Onsager's bound for 20 ions in a round harmonic trap

20 classical point ions move in three dimensions, each of charge q = 1. A pair at distance r has the energy qq′/r, and the trap gives each particle ρ²/2, where ρ is its distance from the centre. Enclose the lowest energy E₀.

Bounds are rounded outwards (lower ones down, upper ones up). Gaps come from the printed bounds.

Onsager's idea is to smear each charge over a ball of radius a. By Newton's theorem that can only lower the repulsions, and it adds the self-energy 3q²/(5a). The result is a charged fluid, whose energy is convex in its density, so it can't lie below the fluid's equilibrium.

The fluid. A layer that encloses the charge y balances at ρ³ = y, and adds (3/2)(y²)^(1/3) per unit charge, whose integral is 0.9(y⁵)^(1/3). Here y runs from 0 to 20, so ρ runs from 0 to 2.7144 and the energy is 132.625.

Smearing also raises a particle's trap energy by (3/10)qa². The two costs are least at a³ = q, when the ball has the fluid's density, and then total 0.9q²/a. So a = 1, and with the unrounded a each particle costs 0.9. Subtracting 18.000 gives E₀ ≥ 114.625.

The best of 300 numerical descents gives 114.625 ≤ E₀ ≤ 115.042. Its particles lie at these ρ:
fluid | crystal | 2a | median distance to the nearest particle
0.00–2.71 | 1 at 0.0002, 19 at 2.00–2.02 | 2.00 | 1.56

Overlapping balls account for 18.0% of the gap (uncertified, from unrounded values): 55 pairs within 2.00, the closest at 1.53. The rest is the smeared crystal's energy above the fluid's. Relative to the correlation energy, 17.58, by which the crystal undercuts the 132.625 of the fluid, the gap is 2.4%. Other shapes, each at its best size, do no better:
smearing | lower bound | gap
hollow spheres | 113.72 | 7.5%
Gaussian clouds | 114.01 | 5.9%

By the virial theorem the trap holds a third of E₀, so in any ground state its energy is between 38.208 and 38.348, and the root-mean-square ρ between 1.9546 and 1.9583.